The hyperfine ground state of a trapped electron with 76 nuclei

A spin 1/2, S₁, has H = Σ A S₁·I (model values, MHz) with 6 × ³⁹K (I = 3/2, A = 60), 6 × ³⁵Cl (I = 3/2, A = 50), 8 × ¹⁹F (I = 1/2, A = 30), 8 × ¹⁹F (I = 1/2, A = 20), 12 × ³⁹K (I = 3/2, A = 8), 12 × ³⁹K (I = 3/2, A = 5) and 24 × ³⁹K (I = 3/2, A = 3). Bound the lowest energy E₀.

Bounds are rounded outwards (lower ones down, upper ones up), term by term in the sums for δ. Errors come from the printed bounds.

E₀ is at least the sum of the minima of H's parts, and for spins a ≤ b a dot product lies between −a(b+1) and ab. Nucleus by nucleus, E₀ ≥ −6×60×(1/2)×(3/2 + 1) − 6×50×(1/2)×(3/2 + 1) − 8×30×(1/2)×(1/2 + 1) − 8×20×(1/2)×(1/2 + 1) − 12×8×(1/2)×(3/2 + 1) − 12×5×(1/2)×(3/2 + 1) − 24×3×(1/2)×(3/2 + 1) = −1410.

Call the groups' total spins S₂ to S₈. A star of bonds has no sign problem, so by Perron–Frobenius the ground state has each at its largest size, K = 6×3/2 = 9 for S₂, 6×3/2 = 9 for S₃, 8×1/2 = 4 for S₄, 8×1/2 = 4 for S₅, 12×3/2 = 18 for S₆, 12×3/2 = 18 for S₇ and 24×3/2 = 36 for S₈. Lieb–Mattis gives its total spin, S = |9 + 9 + 4 + 4 + 18 + 18 + 36 − 1/2| = 195/2. The collinear state gives E₀ ≤ −(1/2)×(60×9 + 50×9 + 30×4 + 20×4 + 8×18 + 5×18 + 3×36) = −766, and group by group E₀ ≥ −60×(1/2)×(9 + 1) − 50×(1/2)×(9 + 1) − 30×(1/2)×(4 + 1) − 20×(1/2)×(4 + 1) − 8×(1/2)×(18 + 1) − 5×(1/2)×(18 + 1) − 3×(1/2)×(36 + 1) = −854.

Slice the couplings into nested layers, each with one coupling to a sum of spins S(…):
  10 S₁·S₂ ≥ −10×(1/2)×(9 + 1) = −50
  20 S₁·S(2,3) ≥ −20×(1/2)×(18 + 1) = −190
  10 S₁·S(2,3,4) ≥ −10×(1/2)×(22 + 1) = −115
  12 S₁·S(2,3,4,5) ≥ −12×(1/2)×(26 + 1) = −162
  3 S₁·S(2…6) ≥ −3×(1/2)×(44 + 1) = −67.5
  2 S₁·S(2…7) ≥ −2×(1/2)×(62 + 1) = −63
  3 S₁·S(2…8) ≥ −3×(1/2)×(98 + 1) = −148.5
So E₀ ≥ −796.

For spin 1/2 and A > 0 the ground state has every group up and the central spin down, mixed with single flip-flops. Its energy is −ΣAK/2 − δ, where the secular equation reads δ = Σ A²K/(2ΣAK + 2δ − A). Here 2ΣAK = 3064 and A²K = 60²×9 = 32400, 50²×9 = 22500, 30²×4 = 3600, 20²×4 = 1600, 8²×18 = 1152, 5²×18 = 450, 3²×36 = 324. The right side falls with δ, so upper and lower bounds alternate, starting from half the largest A:
  δ ≤ 30 gives δ ≥ 32400/3064 + 22500/3074 + 3600/3094 + 1600/3104 + 1152/3116 + 450/3119 + 324/3121 ≥ 10.57 + 7.31 + 1.16 + 0.51 + 0.36 + 0.14 + 0.1 = 20.15
  δ ≥ 20.15 gives δ ≤ 32400/3044.3 + 22500/3054.3 + 3600/3074.3 + 1600/3084.3 + 1152/3096.3 + 450/3099.3 + 324/3101.3 ≤ 10.65 + 7.37 + 1.18 + 0.52 + 0.38 + 0.15 + 0.11 = 20.36
  δ ≤ 20.36 gives δ ≥ 32400/3044.72 + 22500/3054.72 + 3600/3074.72 + 1600/3084.72 + 1152/3096.72 + 450/3099.72 + 324/3101.72 ≥ 10.641 + 7.365 + 1.17 + 0.518 + 0.372 + 0.145 + 0.104 = 20.315
  δ ≥ 20.315 gives δ ≤ 32400/3044.63 + 22500/3054.63 + 3600/3074.63 + 1600/3084.63 + 1152/3096.63 + 450/3099.63 + 324/3101.63 ≤ 10.642 + 7.366 + 1.171 + 0.519 + 0.373 + 0.146 + 0.105 = 20.322
So E₀ ≥ −(3064/4 + 20.322) = −786.322, and E₀ ≤ −786.315.

From above, couple spins of sizes a and b to c (a ⊗ b → c), step by step. In a coupled state Sᵢ acts as gᵢS(X) (projection theorem), with g = 1 at first. Joining X to Y adds the energy G times the product S(X)·S(Y), where G = Σ A gᵢgⱼ over the bonds between them:
  Align S(2,3,4,5) to 26: g = 2/13 for spin 4 and 9/26 for spin 9.
  Align S(6,7,8) to 72: g = 1/4 for spin 18 and 1/2 for spin 36.
  S₁ with S(2,3,4,5), 1/2 ⊗ 26 → 51/2: product (675.75 − 0.75 − 702)/2 = −13.5, G = 60×(9/26) + 50×(9/26) + 30×(2/13) + 20×(2/13) = 595/13, energy −16065/26; g scales by (0.75 − 13.5)/675.75 = −1/53 and 54/53.
  S(1…5) with S(6,7,8), 51/2 ⊗ 72 → 195/2: product (9603.75 − 675.75 − 5256)/2 = 1836, G = 8×(−1/53)×(1/4) + 5×(−1/53)×(1/4) + 3×(−1/53)×(1/2) = −19/212, energy −8721/53.
So E₀ ≤ −16065/26 − 8721/53 < −782.43, with S = 195/2.

Diagonalizing 8 states certifies −786.3188 ≤ E₀ ≤ −786.3187 MHz. Measured from the upper end, and relative to the 20.3187 that it gains below the collinear state, the errors are 3069% for nuclei, 333% for groups, 48% for layers, 0.016% for δ's lower bound on E₀ and 19% for the coupled state. At total Sᶻ = 195/2, ⟨Sᶻ⟩ ≈ −0.487 for S₁, 8.993 for S₂, 8.995 for S₃, 3.999 for S₄, 4.000 for S₅, 18.000 for S₆, 18.000 for S₇ and 36.000 for S₈.